Making a bootstrap see the offset charge of a loop of three Josephson junctions

Superconducting islands 1 and 2 and the ground, 0, are joined by the junctions 1–0, 1–2 (two pairs at a time, flux phase π) and 2–0. A junction of the default area, 1, has capacitance C and Josephson energy 0.5, in units of e²/2C. A further capacitance 2C joins 1–2. H = 4(n − g)ᵀc⁻¹(n − g) + V, where c is the capacitance matrix in units of C, nⱼ = −i ∂/∂φⱼ counts Cooper pairs, with no cut-off, the offset charges are g = (0.2, 0.5), and
  V = −0.5 cos φ₁ − 0.5 cos φ₂ + 0.5 cos(2φ₁ − 2φ₂).
Bound the ground energy E₀.

Bounds, including those on the charging energy, ε and the shift, are rounded outwards (lower ones down, upper ones up). Gaps and percentages come from the printed numbers.

Here c = [4, −3; −3, 4], so the charging energy at g = 0 is (16n₁² + 24n₁n₂ + 16n₂²)/7. With the offsets it is (400n₁² + 600n₁n₂ + 400n₂² − 460n₁ − 520n₂ + 176)/175. With uⱼ = exp(iφⱼ), n − g has the same commutators as n, so squares alone can't prove more than the ground energy at g = 0. But charges are integers, which makes each of these products P nonnegative:
  n₁(n₁ − 1), n₂(n₂ − 1), (n₁ + n₂)(n₁ + n₂ − 1), (n₁ − n₂)(n₁ − n₂ + 1)

Subtracting
  0.4n₂(n₂ − 1) + 0.6(n₁ + n₂)(n₁ + n₂ − 1)
leaves the charging energy (295n₁² + 390n₁n₂ + 225n₂² − 355n₁ − 345n₂ + 176)/175, which is at least 0.2144 for all real n. Its offset can only raise the energy, so E₀ ≥ 0.2144 + min ε, where ε is the local energy of any exp F under (59n₁² + 78n₁n₂ + 45n₂²)/35 + V. Take
  F = 0.23 cos φ₁ + 0.25 cos φ₂ − 0.14 cos(2φ₁ − 2φ₂)
  ∂₁F = −0.23 sin φ₁ + 0.28 sin(2φ₁ − 2φ₂)
  ∂₂F = −0.25 sin φ₂ − 0.28 sin(2φ₁ − 2φ₂)
  ε = (−79720 − 78600 cos φ₁ − 125000 cos φ₂ + 31211 cos 2φ₁ + 44850 cos(φ₁ + φ₂) − 44850 cos(φ₁ − φ₂) + 28125 cos 2φ₂ + 8400 cos(2φ₁ − φ₂) + 25760 cos(φ₁ − 2φ₂) + 58800 cos(2φ₁ − 2φ₂) − 25760 cos(3φ₁ − 2φ₂) − 8400 cos(2φ₁ − 3φ₂) + 20384 cos(4φ₁ − 4φ₂))/700000
A sum of squares proves ε ≥ −0.39, so E₀ ≥ −0.1756. On the charge states (−1, 1), (0, 0), (0, 1), (1, 0), (1, 1),
  H = [316/175, 0, −0.25, 0, 0; 0, 176/175, −0.25, −0.25, 0; −0.25, −0.25, 0.32, 0, −0.25; 0, −0.25, 0, 116/175, −0.25; 0, 0, −0.25, −0.25, 596/175],
and the vector (0.15, 0.37, 1, 0.23, 0.1) gives E₀ ≤ 0.167.

Level L imposes ⟨O†O⟩ ≥ 0 on products of up to L of V's exponentials, or up to L − 1 and one charge, and ⟨O†PO⟩ ≥ 0 on products of up to L − 1. The duals are checked exactly. The gap is the distance to the best upper bound, relative to the shift E₀(g) − E₀(0) ≈ 0.257.

L | free moments | lower bound without P | with P | gap | seconds
1 | 23 | −0.34 | −0.24 | 1.4 | 0.03
2 | 138 | −0.1381 | 0.1099 | 0.047 | 0.9

A trial state with all |nⱼ| ≤ 15 gives E₀ ≤ 0.122. At g = 0, the last bound without P and a similar trial state put E₀(0) in [−0.1381, −0.1359], so the shift lies in [0.2458, 0.2601]. At level 2 the heaviest term with P is about 0.96 O†PO, with P = (n₁ + n₂)(n₁ + n₂ − 1) and O ≈ 1 − 0.1u₁ − 0.1u₂ − 0.1u₂⁻¹, rounded to tenths and without any smaller terms.

kept at level 2 (selected cases) | lower bound | part of the full gain
no P | −0.1381 | 0%
only ⟨P⟩ ≥ 0 | 0.0174 | 62.7%
only single islands' P | 0.0272 | 66.7%
only P = n₁(n₁ − 1) | −0.1026 | 14.3%
only P = n₂(n₂ − 1) | 0.0233 | 65.1%
only P = (n₁ + n₂)(n₁ + n₂ − 1) | 0.0023 | 56.6%
everything | 0.1099 | 100%

The last optimum without P has ⟨n⟩ = g, and its least ⟨P⟩ is ⟨n₂(n₂ − 1)⟩ = −0.20, which no integer charge allows.

As the first offset varies:

g₁ | E₀, from level 2 and a trial state
0 | [0.177, 0.191]
0.1 | [0.155, 0.167]
0.3 | [0.076, 0.089]
0.4 | [0.061, 0.081]